Zero-point energy of ⁸⁸Sr³¹P from local energies

The ²Π state of ⁸⁸Sr³¹P, not rotating and with electron spin ignored, is modelled in cm⁻¹ on the whole line by

H = −1.244 d²/dx² + V, V = 16830y² + 600y³ + 300y⁴, y = 1 − e⁻ˣ < 1.

Here x = 1.3(r − 2.67) for a bond length r in Å, and the reduced mass 22.904 u gives the kinetic coefficient K = 1.244. V was fitted to B3LYP/def2-TZVPP energies from 2.42 to 3.05 Å (rms error 1 cm⁻¹ about its unrounded minimum) and made to keep a single well outside that range; the rounded numbers define H.

Enclose the lowest eigenvalue E₀, and test the spectroscopic formulas for ⁸⁸Sr³¹P against it. All claims are about this model, not about experiment.

Bounds, including any figure marked "at least", are rounded outwards (lower ones down, upper ones up). Slacks and percentages come from the printed numbers.

Expanding, V = 16830(x² − 0.9643x³ + 0.5477x⁴ + …). Perturbation theory then gives levels Y₀₀ + ωₑ(v + ½) − ωₑxₑ(v + ½)², with ωₑ = 2√(1.244·16830) = 289.3891498, ωₑxₑ = 1.1471784 and Dunham's constant Y₀₀ = 0.0024260.

A Morse curve D(y − η)² has levels (2v + 1)√(KD)(1 − η) − K(v + ½)². With D = 16535 and η = −0.00016, V minus that curve is about −0.0004233 − 5.291y + 295y² + 600y³ + 300y⁴, which is at least −0.024 (lowest at y = 0.009). So

E₀ ≥ √(1.244·16535)·1.00016 − 1.244/4 − 0.024 ≥ 143.10.

For A = d/dx + W(y), H = K A†A + U with U = V − KW² + K(1 − y)dW/dy, so E₀ ≥ min U. A linear W repeats the Morse comparison. A term wy² in W would cancel the 600y³ at w ≈ 2.07, and keeps U bounded below for |w| < √(300/1.244) = 15.5. Take

W = −0.48218 + 116.313y + 2.072y²,
U ≈ 144.4041 − 0.001736y − 2.39y² + 0.3907y³ + 294.7y⁴.

U has minima 144.3993 at y = −0.064 and 144.3993 at y = 0.063, so E₀ ≥ 144.399. That removes 99% of the Morse bound's slack. It is still 0.011 under the best upper bound below, 144.4101673. In an uncertified grid solution the discarded K⟨A†A⟩ accounts for under 10⁻⁵ cm⁻¹, and the rest is the mean of U above the bound.

From above, take φ = exp(−115.83x − 116.3e⁻ˣ). Integrating by parts, 232.6⟨yⁿ⁺¹⟩ = (0.94 − n)⟨yⁿ⟩ + n⟨yⁿ⁻¹⟩, so ⟨y⟩ = 0.004041, ⟨y²⟩ = 0.0042981837, ⟨y³⟩ = 1.516×10⁻⁵ and ⟨y⁴⟩ = 5.5302×10⁻⁵. The kinetic energy is 1.244·115.83/2, and

E₀ ≤ ⟨H⟩ ≈ 72.046260 + 72.338431 + 0.009097 + 0.016591, at most 144.41038.

The local energy Hφ/φ ≈ 144.402 − 8.681y + 4.042y² + 600y³ + 300y⁴ has variance σ² = 0.17118. Also V ≥ 16540(y + 0.0004)² − 0.2, which puts E₁ above 427.5. Temple's inequality, E₀ ≥ ⟨H⟩ − σ²/(E₁ − ⟨H⟩), then lowers ⟨H⟩ by 0.17118/(427.5 − 144.41038) ≈ 0.000605, to E₀ ≥ 144.40977.

Now multiply φ by a polynomial F(y). Any positive ψ gives Barta's bound E₀ ≥ min Hψ/ψ, which is the factorization with W = −ψ′/ψ; a linear program chooses F for it. Temple's bound uses the F of lowest energy (Ritz's). Each slack is the distance below 144.4101673, relative to the anharmonic shift |E₀ − ωₑ/2| = 0.284.

degree ≤ | Barta | slack | Temple | slack | Ritz (upper) | time
0 | −339.82 | 171000% | 144.40977 | 0.14% | 144.41038 | 300 ms
2 | 143.55 | 303% | 144.40977 | 0.14% | 144.41037 | 500 ms
4 | 144.377 | 12% | 144.4101668 | 0.00018% | 144.4101674 | 500 ms
6 | 144.4090 | 0.41% | 144.4101672 | 3.5×10⁻⁵% | 144.4101673 | 700 ms
8 | 144.410149 | 0.0064% | 144.4101672 | 3.5×10⁻⁵% | 144.4101673 | 1.2 s

Barta's certificate for degree ≤ 6 is F = 1 + 0.012259y − 0.002336y² − 0.6905y³ − 0.785y⁴ − 0.527y⁵ + y⁶. Its local energy dips to 144.40908 at y = −0.128, 144.40908 at y = −0.011 and 144.40908 at y = 0.098, while φ has an rms width of 0.065 in y. Sturm's theorem shows that neither F nor (H − 144.409)(Fφ)/φ has a root with y ≤ 1.

Barta's bound passes Temple's for φ alone at degree 8. For ⁸⁸Sr³¹P the best enclosure is 144.4101672 ≤ E₀ ≤ 144.4101673 cm⁻¹. Hence ωₑ/2 = 144.695 is too high by at least 0.28, ωₑ/2 − ωₑxₑ/4 = 144.40778 is too low by at least 0.0023 and ωₑ/2 − ωₑxₑ/4 + Y₀₀ = 144.4102063 is too high by at least 3.8×10⁻⁵.

Gaps and ratios use the printed bounds unless stated. Intermediate decimals and uncertified values are each rounded from full precision, but the tested formulas use the printed constants. The final lower bound is the table's at degree 6, and the worked certificates are lower rungs.